Weighted clusters for the spin-1/2 Heisenberg model on a five-coordinated tetragonal net, J = (1, −0.6, 0.3)

Spins 1/2 sit on an infinite five-coordinated tetragonal net. Its 3D cell has eight sites (A1 to A8), and A3(0,1,1) is A3 shifted by (0,1,1) cells. Each cell's 20 bonds form three symmetry classes:
class 1, J₁ = 1: A1–A3, A1–A3(0,1,1), A2–A5, A2–A5(0,−1,0), A4–A6, A4–A6(1,0,0), A7–A8, A7–A8(1,0,−1) (making chains)
class 2, J₂ = −0.6: A1–A2, A3–A5(−1,−1,0), A4–A7, A6–A8(0,−1,−1) (making dimers)
class 3, J₃ = 0.3: A1–A6(0,0,−1), A1–A8, A2–A6(1,0,0), A2–A8(1,0,−2), A3–A4, A3–A7(0,−1,−2), A4–A5(0,−1,1), A5–A7 (making chains)
H = Σ J Sᵢ·Sⱼ counts each bond once, with ħ = 1. Bound the ground-state energy per site, e.

Bounds are rounded outwards (lower ones down, upper ones up). Unless stated otherwise, gaps and percentages come from the printed numbers.

Let c₁, c₂, c₃ be the means of ⟨S·S⟩ over each class. Then e = c₁ − 0.3 c₂ + 0.3 c₃. Adding angular momenta shows −c₂ ≥ −1/4 on a bond, 2c₁ ≥ −1 on a two-arm star (A1, A3, A3(0,1,1)) and 2c₁ + c₃ ≥ −5/4 on a three-arm star (A1, A3, A8, A3(0,1,1)). Multiplying by 0.3, 0.2 and 0.3 and summing gives e ≥ −0.6500.

Any state bounds e from above. These repeat a unit along the given cell vectors, perhaps with commuting or disjoint gates on top, so that interval arithmetic can evaluate them on the infinite lattice.
optimized unit | repeated by | e ≤
eight unentangled spins | (1,0,0) (0,1,0) (0,0,1) | −0.4 + 10⁻⁶
eight spins with 20 commuting gates exp(−iθSᶻSᶻ), one a bond, in local axes | (1,0,0) (0,1,0) (0,0,1) | −0.5048
two 12-site clusters | (2,−1,−1) (1,1,0) (0,0,1) | −0.4897
one 16-site cluster joined by four 4-site gates | (1,1,0) (1,−1,−1) (0,0,1) | −0.5083

For Anderson's cluster bound, spread one cell's total couplings, 8 for c₁, −2.4 for c₂ and 2.4 for c₃, over the matching terms in a cluster, to make an operator W. Averaged over its symmetry copies, ⟨W⟩ = 8e in the ground state, so e ≥ λ/8 for its lowest eigenvalue λ. The weights can be tuned, and other terms added with weights that cancel over equivalent places, since neither changes that average. These are six of 48 clusters tried with tuned weights, each the best trade-off of bound and simplicity in its size range, except V, picked as a weaker contrast:
I, a class-2 bond with five of its eight neighbours: A1, A2, A3, A5, A3(0,1,1), A5(0,−1,0), A6(0,0,−1)
II, a class-2 bond with seven of its eight neighbours: A1, A2, A3, A5, A3(0,1,1), A5(0,−1,0), A6(0,0,−1), A8(1,0,−2), A8
III, a class-2 bond with its eight neighbours: A1, A2, A3, A5, A5(0,−1,0), A3(0,1,1), A8, A6(1,0,0), A6(0,0,−1), A8(1,0,−2)
IV, a class-2 bond with its eight neighbours and two further sites: A1, A2, A3, A5, A3(0,1,1), A5(0,−1,0), A6(0,0,−1), A8(1,0,−2), A8, A7(0,0,−1), A4(0,0,−1), A6(1,0,0)
V, A1 with four of its five neighbours and eight further sites: A1, A3, A3(0,1,1), A8, A6(0,0,−1), A4, A7(0,0,−1), A7, A4(0,0,−1), A5(−1,−1,0), A5(−1,0,1), A4(−1,0,−1), A7(−1,0,1)
VI, a class-2 bond with its eight neighbours and four further sites: A1, A2, A3, A5, A5(0,−1,0), A3(0,1,1), A8, A6(1,0,0), A6(0,0,−1), A8(1,0,−2), A4, A7, A4(0,0,−1), A7(0,0,−1)

The table has certified lower bounds on e, with the number of free weights in brackets. The gap is from a row's best bound to the best trial state's energy, relative to that energy's magnitude, 0.5083.
cluster | sites | bonds by class | equal weights | tuned weights | added pair terms | added four-site terms | gap | seconds
I | 7 | 4+1+1 | −0.6150 | −0.5994 (3) | −0.5929 (10) | −0.5928 (38) | 17% | 0.1
II | 9 | 4+1+3 | −0.5809 | −0.5799 (5) | −0.5743 (23) | not run | 13% | 0.2
III | 10 | 4+1+4 | −0.5769 | none free | −0.5737 (2) | −0.5736 (3) | 13% | 0.2
IV | 12 | 6+2+6 | −0.6327 | −0.5757 (5) | −0.5634 (19) | not run | 11% | 0.8
V | 13 | 6+4+6 | −0.6349 | −0.5906 (5) | −0.5832 (16) | not run | 15% | 2
VI | 14 | 8+3+8 | −0.6624 | −0.5747 (3) | −0.5628 (9) | not run | 11% | 3
On VI, tuned weights close 57% of the gap from −0.6624 and added pair terms 7.7%. The 12 sites of IV beat the 13 of V by 0.0198.

Number the sites of IV from 1 to 12. Each row's terms share its weight evenly.
for | terms | equal weight | mean in a ground state of that W | tuned weight
c₁ | 1–3, 2–4 | 8/3 | −0.481 | 3.94
c₁ | 1–5, 2–6 | 8/3 | −0.467 | 3.94
c₁ | 7–11, 8–10 | 8/3 | −0.692 | 0.12
c₂ | 1–2 | −1.2 | 0.141 | −2.44
c₂ | 10–11 | −1.2 | 0.132 | 0.04
c₃ | 1–7, 2–8 | 0.8 | −0.106 | 1.26
c₃ | 1–9, 2–12 | 0.8 | −0.199 | 1.15
c₃ | 5–10, 6–11 | 0.8 | −0.145 | −0.01
Equal weights let c₁ be −0.692 on 7–11 but −0.467 on the equivalent 1–5. Tuning gives these two terms the weights 0.060 and 2.0, and both means become −0.464 in a mixture of the tuned W's lowest states. For total Sᶻ = 0, 1, 2, 3, 4, W's lowest levels are −4.6055, −4.6055, −4.6055, −4.6023, −4.5305, and no other sector goes below the least of them. With these rounded weights, interval Cholesky factorization proves W ≥ −4.6055, so e ≥ −0.5757.

That optimum still tells apart operators that the lattice makes equivalent. Added terms equalize the sets (a), (b) and (c) in turn, each the best of up to four tried, using eight of the 14 further free weights.
set | added terms | mean just before its turn | weight
(a) | S·S on 1–10, 2–11 | 0.156 | −0.603
(a) | S·S on 1–11, 2–10 | 0.185 | −1.274
(a) | S·S on 3–7, 4–8 | 0.214 | 1.158
(a) | S·S on 5–9, 6–12 | 0.221 | 0.719
(b) | S·S on 1–8, 2–7 | −0.174 | 0.332
(b) | S·S on 1–12, 2–9 | −0.158 | 0.237
(b) | S·S on 5–11, 6–10 | −0.287 | −0.569
(c) | S·S on 3–9, 4–12 | 0.189 | 0.115
(c) | S·S on 3–12, 4–9 | 0.203 | 0.131
(c) | S·S on 5–7, 6–8 | 0.175 | −0.43
(c) | S·S on 5–8, 6–7 | 0.191 | 0.184
The eight earlier weights are now 3.952, 3.978, 0.07, −2.528, 0.128, 1.332, 1.323, −0.255. With this rounding, W ≥ −4.5089, so e ≥ −0.5637, a gain of 0.012. With unrounded weights, the three steps bring 69%, 26% and 5% of the gain. The table's −0.5634 comes from a separate certificate, with all 19 free weights tuned to seven decimals.

The best lower bound is the table's entry for VI with added pair terms, whose certificate isn't printed. So −0.5628 ≤ e ≤ −0.5083, which is 0.1083 to 0.1628 below the unentangled state's −0.4. Quantum Monte Carlo on 1024 sites at temperature 1/40 gives an uncertified −0.5169 ± 0.0001, 84% of the way from the lower bound to the upper.
uncertified mean | optimum of cluster VI | best trial state | difference × coefficient in e
c₁ | −0.4500 | −0.4050 | 0.0450
c₂ | 0.1728 | 0.1682 | 0.0014
c₃ | −0.2032 | −0.1763 | 0.0081
The last column adds up to 0.0545, which is cluster VI's gap.

Retuning cluster IV, without added terms, at other values of J₂ gives these bounds, beside its uncertified means:
J₂ | e ≥ | c₁ | c₂ | c₃
−1.2 | −0.6307 | −0.44 | 0.20 | −0.22
−1 | −0.6111 | −0.45 | 0.19 | −0.22
−0.8 | −0.5927 | −0.46 | 0.18 | −0.22
−0.4 | −0.5608 | −0.47 | 0.14 | −0.20
−0.2 | −0.5486 | −0.48 | 0.10 | −0.20
0.2 | −0.5407 | −0.49 | −0.07 | −0.16
Used as a trial state at another J₂, the original ground state has energy e + (0.5 c₂)(J₂ + 0.6), which can't be below that row's bound. Since e ≤ −0.5083, J₂ = 0.2 gives c₂ ≥ (−0.5407 + 0.5083)/0.4 ≥ −0.081.